Error bounds on the occupation of π₅ in 2-chloropyrrole

2-Chloropyrrole, C₄H₄ClN, is the planar ring NH–C(Cl)–CH–CH–CH, numbered 1 to 5 in that order, with Cl6 on C2. The ring atoms lie on a circle in the yz plane, with z pointing from its centre to N1 and numbers increasing from +z towards +y, and outside bonds are radial. It has N1–C2 = 1.36, C2–C3 = 1.39, C3–C4 = 1.43, C4–C5 = 1.39, C5–N1 = 1.37, C2–Cl6 = 1.72, N–H = 1.01 and C–H = 1.09 Å. Ĥ is the Coulomb Hamiltonian of 8 π electrons (44 more are frozen) in 6 orbitals: π₁² π₂² π₃² π₄² of Hartree–Fock (RHF) in cc-pVDZ, and the 2 virtual π combinations closest to the STO-3G space. Its rounded integrals define a finite-basis problem, not the continuum one. Energies are in mEh, with totals counted from E(RHF) = −667.742 Eh. The Fock levels are π₁ −598 (42% on N1), π₂ −484 (80% on Cl6), π₃ −358 (35% on C4), π₄ −296 (34% on C5), π₅ 273 (32% on C2) and π₆ 352 (39% on C4). Percentages are uncertified weights of orbitals on atoms and, below, of vectors in excitations i → a of the RHF determinant (only the largest are listed).

ψ is the lowest of 105 ¹A′ states (in Cs), and A is the occupation of π₅, the number of electrons in that orbital. Operators are projected on these states. Atomic orbitals are the valence STO-3G functions, projected on the active orbitals and Löwdin-orthogonalized. Enclose ⟨A⟩ in ψ from the means E, a and standard deviations σ, Δ of Ĥ, A in trial states φ: the normalized Møller–Plesset wavefunctions through a given order. A sharp floor under the second level may be used. Bounds are rounded outwards. Widths are taken from the printed bounds; other table entries, intermediate steps and diagnostics use unrounded values.

As an exception, ratios quoted in the text come from the printed numbers. Bounds on sin θ are rounded up, and the worst-case cos θ down.

The one-electron matrix of A has the rounded eigenvalues 0 (×5), 1. Filling the unrounded ones from either end with 4 pairs gives A₋ = 0 ≤ A ≤ A₊ = 2. The determinant is an eigenstate of A, with Δ = 0, and its σ² = 200² is 19% π₃ π₄ → π₅ π₆, 15% π₄² → π₅² and 12% π₃² → π₆². The second ¹A′ level (44% π₃ → π₅), rounded down, is β = 265. A verified Cholesky factorization of Ĥ − β plus a rank-one term proves that only ψ lies below it (this step needs the whole matrix, and is not timed below).

Write ψ = φ cos θ + χ sin θ, with χ ⊥ φ. Any admixture of levels above β adds to the spread of φ's energy, so (Temple, Eckart) tan θ ≤ σ/(β − E), which for order 1 is 79.60/(265 + 39.1): at worst, sin θ = 0.2533 and cos θ = 0.9673. If B ⪰ 0 has mean b in φ, Cauchy–Schwarz gives ⟨B⟩ ≥ ⟨ψ|B|φ⟩²/b ≥ (b cos θ − Δ sin θ)²/b for a positive bracket (Weinhold). Here a = 0.025 and Δ = 0.2052. For B = A the bracket is 0.025×0.9673 − 0.2052×0.2533 = −0.028, which adds nothing to A₋. For B = 2 − A the bracket is 1.975×0.9673 − 0.2052×0.2533 = 1.858, so ⟨A⟩ ≤ 2 − 1.858²/1.975 ≈ 0.26.

The same steps for each trial state, with the milliseconds taken to find it, give:
φ | dimension | ms | E | σ | a | Δ | sin θ ≤ | lower | upper
RHF | 1 | <0.1 | 0.0 | 200 | 0.000 | 0 | 0.602 | A₋ | 0.73
order 1 | 45 | <0.1 | −39.1 | 79.6 | 0.025 | 0.205 | 0.254 | A₋ | 0.26
order 2 | 105 | 0.1 | −45.5 | 36.5 | 0.046 | 0.274 | 0.117 | A₋ | 0.14
order 3 | 105 | 0.1 | −46.8 | 17.5 | 0.057 | 0.303 | 0.0560 | 0.027 | 0.097
order 4 | 105 | 0.2 | −47.1 | 8.44 | 0.062 | 0.316 | 0.0271 | 0.045 | 0.081
order 6 | 105 | 0.2 | −47.2 | 1.94 | 0.0652 | 0.323 | 0.00622 | 0.0612 | 0.0693
order 8 | 105 | 0.3 | −47.2 | 0.415 | 0.0658 | 0.325 | 0.00133 | 0.0649 | 0.0667

The width at order 8 is 2.7% of 0.0659, the distance from RHF's 0 to the uncertified true 0.0659.

Diagonalization (uncertified) gives E₀ = −47.20 and ⟨A⟩ = 0.06592, and locates the slack. For some of the trial states, the table compares the bound on sin θ that an exact E₀ would allow with the true value, and then shows what the error χ is made of and how much it changes ⟨A⟩:
φ | E − E₀ | Eckart's √((E − E₀)/(β − E₀)) | true sin θ | χ | cosine of χ and (A − a)φ | linear term, sin 2θ ⟨χ, Aφ⟩ | ⟨A⟩ − a
order 1 | 8.1 | 0.17 | 0.10 | 90% doubles | 0.67 | 0.029 | 0.041
order 2 | 1.7 | 0.074 | 0.049 | 83% doubles | 0.66 | 0.018 | 0.020
order 3 | 0.38 | 0.035 | 0.023 | 75% doubles | 0.62 | 0.0087 | 0.0093
order 4 | 0.086 | 0.017 | 0.011 | 68% doubles | 0.56 | 0.0040 | 0.0041
order 6 | 0.0044 | 0.0038 | 0.0026 | 57% doubles | 0.44 | 0.00073 | 0.00074

At order 2, the bound on sin θ is 2.4 times the truth: it allows for an error only 312 above E₀, while the root-mean-square excitation is 749.

With order 8's sin θ ≤ 0.00133, other observables are bounded too:
observable | range | RHF | a | Δ | lower | upper
spatial extent, Σr² over the 8 active electrons, about the centre of nuclear charge (in a₀²) | [74.2, 125] | 102.23 | 102.099 | 6.46 | 102.082 | 102.117
C2–C3 spin correlation, the scalar product of the π spins on the two atoms | [−0.75, 0.25] | −0.2154 | −0.2993 | 0.381 | −0.3004 | −0.2982